Weighted cluster bounds for the t–J model on the breathing kagome lattice at n = 8/9

Spin-½ electrons move on an infinite two-dimensional lattice with sites A, B and C in each cell, and the operators c are projected so that no site is doubly occupied. Each cell's bonds, with the far end's cell offset in brackets, are of two types:
  α (up triangles): A–B, A–C, B–C, with t = 1, J = 0.4
  β (down triangles): B–A(1,0), C–A(0,1), B–C(1,−1), with t = 0.8, J = 0.26
Each site has four bonds.

  H = Σ_bonds [−t T_ij + J(S_i·S_j − (1/4) n_i n_j)],

with T_ij = Σ_σ (c†_iσ c_jσ + h.c.), n_i = n_i↑ + n_i↓ and S_i the spin at i. There are n = 8/9 electrons per site, or 8/3 per cell, and e is the ground-state energy per site. How well do clusters of 2 to 10 sites bound e from below?

Bounds are rounded outwards (lower ones down, upper ones up), and a tiny safety margin can shift even round values. Unless stated otherwise, gaps and percentages come from the printed numbers.

Single bonds. Sharing each site's terms equally among its bonds writes H − μ Σ n_i, with μ = 2.4, as a sum of two-site operators h.
  α, 3 per cell: h = −T_12 + 0.4 S_1·S_2 − 0.1 n_1 n_2 − 0.6(n_1 + n_2). With N = 0 to 2 electrons the lowest levels are 0, −1.6 and −1.6.
  β, 3 per cell: h = −0.8 T_12 + 0.26 S_1·S_2 − 0.065 n_1 n_2 − 0.6(n_1 + n_2). The levels are 0, −1.4 and −1.46.
A cell has ⟨Σ n_i⟩ = 8/3, so e ≥ [3 × (−1.6) + 3 × (−1.46) + 2.4 × 8/3]/3 ≥ −0.9267.

Upper bounds come from trial states. Uncorrelated sites, filled at random, have energy −88/675. A Fermi sea with one fixed spin direction on each site in a tripled cell (a net spin of 0.11 per site, densities that differ by up to 0.17 on equivalent sites) gives e ≤ −0.3833. Separate strips holding 8/9 of the bonds, in matrix-product states of bond dimension 120, give e ≤ −0.5677. A gap is the distance from a lower bound to −0.5677, relative to the energy −88/675 + 0.5677 ≈ 0.4373 gained over the uncorrelated sites.

Anderson's clusters. Averaging a ground state over the lattice's symmetries keeps its energy and gives equivalent terms equal means. All sites are equivalent. So if a cluster operator h has the same total coefficient, for each type of term, as one cell of H − μ Σ n_i, then 3e − (8/3)μ = ⟨h⟩, which is at least the lowest level λ of h over all sectors of particle number and Sᶻ. Each bound has its own best μ, and a cluster's means refer to a mixture of the lowest states of h with the right density. The table gives the lower bound on e when each total is shared equally, and when the shares are optimized. Sites are named by position, so B10 is site B of cell (1,0).
row | sites | shape | bonds | largest sector | equal weights | optimized | gap | seconds
(a) | A01 B01 C10 | path | 1α 1β | 6 | −0.8206 | −0.8106 | 56% | <0.1
(b) | A00 B00 C00 A01 | triangle, one dangling site | 3α 1β | 12 | −0.7722 | −0.7055 | 32% | <0.1
(c) | A01 B01 C01 C10 A11 | two triangles | 3α 3β | 30 | −0.7192 | −0.6794 | 26% | <0.1
(d) | A00 B00 C00 A01 B01 C01 | two triangles | 6α 1β | 90 | −0.8562 | −0.6817 | 26% | 0.1
(e) | A01 B01 C01 A10 C10 A11 | two triangles, one dangling site | 4α 3β | 90 | −0.7445 | −0.6757 | 25% | 0.2
(f) | A01 B01 C01 A10 B10 C10 A11 | three triangles | 6α 3β | 210 | −0.7637 | −0.6588 | 21% | 0.3
(g) | A00 B00 C00 A01 B01 C01 A10 C10 | two triangles, 6-ring | 7α 3β | 560 | −0.6972 | −0.6702 | 23% | 0.6
(h) | A01 B01 C01 A10 B10 C10 A11 B11 | three triangles, one dangling site | 7α 3β | 560 | −0.8043 | −0.6503 | 19% | 0.5
(i) | A00 B00 C00 A01 B01 C01 A10 B10 C10 | three triangles, 6-ring | 9α 3β | 1680 | −0.6892 | −0.6600 | 21% | 0.9
(j) | A01 B01 C01 A10 B10 C10 A11 B11 C11 | four triangles | 9α 3β | 1680 | −0.8545 | −0.6408 | 17% | 1
(k) | A01 B01 C01 A02 B02 C02 C10 A11 B11 C11 | four triangles, 6-ring | 9α 5β | 4200 | −0.7025 | −0.6414 | 17% | 8
(l) | A01 B01 C01 A02 B02 C10 A11 B11 C11 A12 | four triangles, 6-ring | 7α 7β | 4200 | −0.6994 | −0.6416 | 17% | 19
With equal weights (d), (e), (f), (h), (j), (k) and (l) each lose to some smaller cluster. Optimized, (c) with 5 sites beats every equal-weight row.

Number the sites as listed, from 1. Row (a) has bonds α 12, β 23. Its optimized weights, at μ = 2.74, round to
  h = −3 T_12 − 2.4 T_23 + 1.2 S_1·S_2 + 0.78 S_2·S_3 − 0.3 n_1 n_2 − 0.195 n_2 n_3 − 2.26 n_1 − 3.88 n_2 − 2.08 n_3.
With 0, 1, 2, … electrons the lowest levels are about 0.00, −6.97, −9.740, −9.737. The proved minimum gives e ≥ [−9.7401 + 2.74 × 8/3]/3 ≥ −0.8112. A separate certificate, not shown, has less rounded coefficients, and its own minimum over all particle numbers gives −0.8106.

Row (c) has bonds α 12 13 23, β 24 25 45. Its optimized weights, at μ = 3.14, round to
  h = −1.84(T_12 + T_23)/2 − 1.16 T_13 − 1.25(T_24 + T_25)/2 − 1.15 T_45 + 0.93(S_1·S_2 + S_2·S_3)/2 + 0.27 S_1·S_3 + 0.65(S_2·S_4 + S_2·S_5)/2 + 0.13 S_4·S_5 − 0.36(n_1 n_2 + n_2 n_3)/2 + 0.06 n_1 n_3 − 0.5(n_2 n_4 + n_2 n_5)/2 + 0.305 n_4 n_5 − 3.82(n_1 + n_3)/2 − 2.04 n_2 − 3.56(n_4 + n_5)/2.
The levels are about 0.00, −4.18, −7.49, −9.64, −10.410, −10.415. The proved minimum gives e ≥ [−10.4152 + 3.14 × 8/3]/3 ≥ −0.6807. A separate certificate with less rounded coefficients gives −0.6794.

Row (e) has bonds α 12 13 23 45, β 25 26 56. Its optimized weights, at μ = 2.67, round to
  h = −1.36(T_12 + T_23)/2 − 0.13 T_13 − 1.51 T_45 − 0.73 T_25 − 0.84 T_26 − 0.83 T_56 + 1.05(S_1·S_2 + S_2·S_3)/2 + 0.09 S_1·S_3 + 0.06 S_4·S_5 + 0.41 S_2·S_5 + 0.25 S_2·S_6 + 0.12 S_5·S_6 − 0.52(n_1 n_2 + n_2 n_3)/2 + 0.33 n_1 n_3 − 0.11 n_4 n_5 − 0.49 n_2 n_5 + 0.305 n_2 n_6 − 0.01 n_5 n_6 − 1.46(n_1 + n_3)/2 − 1.74 n_2 − 1.06 n_4 − 2.06 n_5 − 1.69 n_6.
The levels are about 0.00, −3.89, −6.73, −8.02, −8.91, −9.153, −9.147. The proved minimum gives e ≥ [−9.1529 + 2.67 × 8/3]/3 ≥ −0.6777. A separate certificate with less rounded coefficients gives −0.6757.

Row (j) has bonds α 12 13 23 45 46 56 78 79 89, β 26 27 67. In its certificate, at μ = 2.24, h is the sum over rows of the coefficient times the average of the operators.
operators | equal share | mean at equal shares (uncertified) | optimized coefficient, rounded
T_ij on α bonds, total −3:
  T_12, T_23, T_46, T_56, T_78, T_79 | 2/3 | 0.15 | −2.49
  T_13, T_45, T_89 | 1/3 | 0.04 | −0.51
S_i·S_j on α bonds, total 1.2:
  S_1·S_2, S_2·S_3, S_4·S_6, S_5·S_6, S_7·S_8, S_7·S_9 | 2/3 | −0.01 | 1.13
  S_1·S_3, S_4·S_5, S_8·S_9 | 1/3 | −0.72 | 0.07
n_i n_j on α bonds, total −0.3:
  n_1 n_2, n_2 n_3, n_4 n_6, n_5 n_6, n_7 n_8, n_7 n_9 | 2/3 | 0.69 | −1.59
  n_1 n_3, n_4 n_5, n_8 n_9 | 1/3 | 0.96 | 1.29
n_i, total −6.72:
  n_1, n_3, n_4, n_5, n_8, n_9 | 2/3 | 0.98 | −3.08
  n_2, n_6, n_7 | 1/3 | 0.71 | −3.64
The terms that leave no choice add −2.4(T_26 + T_27 + T_67)/3 + 0.78(S_2·S_6 + S_2·S_7 + S_6·S_7)/3 − 0.195(n_2 n_6 + n_2 n_7 + n_6 n_7)/3.
The levels are about 0.00, −2.96, −4.79, −5.76, −6.67, −7.35, −7.874, −7.883, −7.896, −7.84. The proved minimum gives e ≥ [−7.8957 + 2.24 × 8/3]/3 ≥ −0.6408. Equal weights let ⟨S_1·S_2⟩ exceed ⟨S_1·S_3⟩ by 0.71, and the optimum brings both to about −0.22.

Reweighting (j) gains 0.2137, or 75% of its gap at equal weights. By the unrounded bounds of separate runs, reweighting only n_i n_j gives 75% of that gain, only n_i gives 75%, only S_i·S_j gives 43% and only T_ij gives 27%. Reweighting all but n_i n_j gives over 99%, all but n_i gives over 99%, all but S_i·S_j gives 75% and all but T_ij gives 99%.

The gap 0.0731 of (j) splits among the terms of H by the difference of their uncertified means:
term | coefficient per site | mean in the bound | in the best trial state | part of the gap
T_ij on α bonds | −1 | 0.2056 | 0.1936 | 0.0120
T_ij on β bonds | −0.8 | 0.2073 | 0.1510 | 0.0450
S_i·S_j on α bonds | 0.4 | −0.2189 | −0.2241 | −0.0021
n_i n_j on α bonds | −0.1 | 0.7778 | 0.7799 | −0.0002
S_i·S_j on β bonds | 0.26 | −0.2057 | −0.1343 | 0.0186
n_i n_j on β bonds | −0.065 | 0.7778 | 0.7824 | −0.0003
These approximate parts add up to 0.0730.

Result: −0.6408 ≤ e ≤ −0.5677, a gap of 17%. The lower bound comes from row (j), as worked above. The best mean-field energy found, −0.3833, is too high by 0.1844 to 0.2575.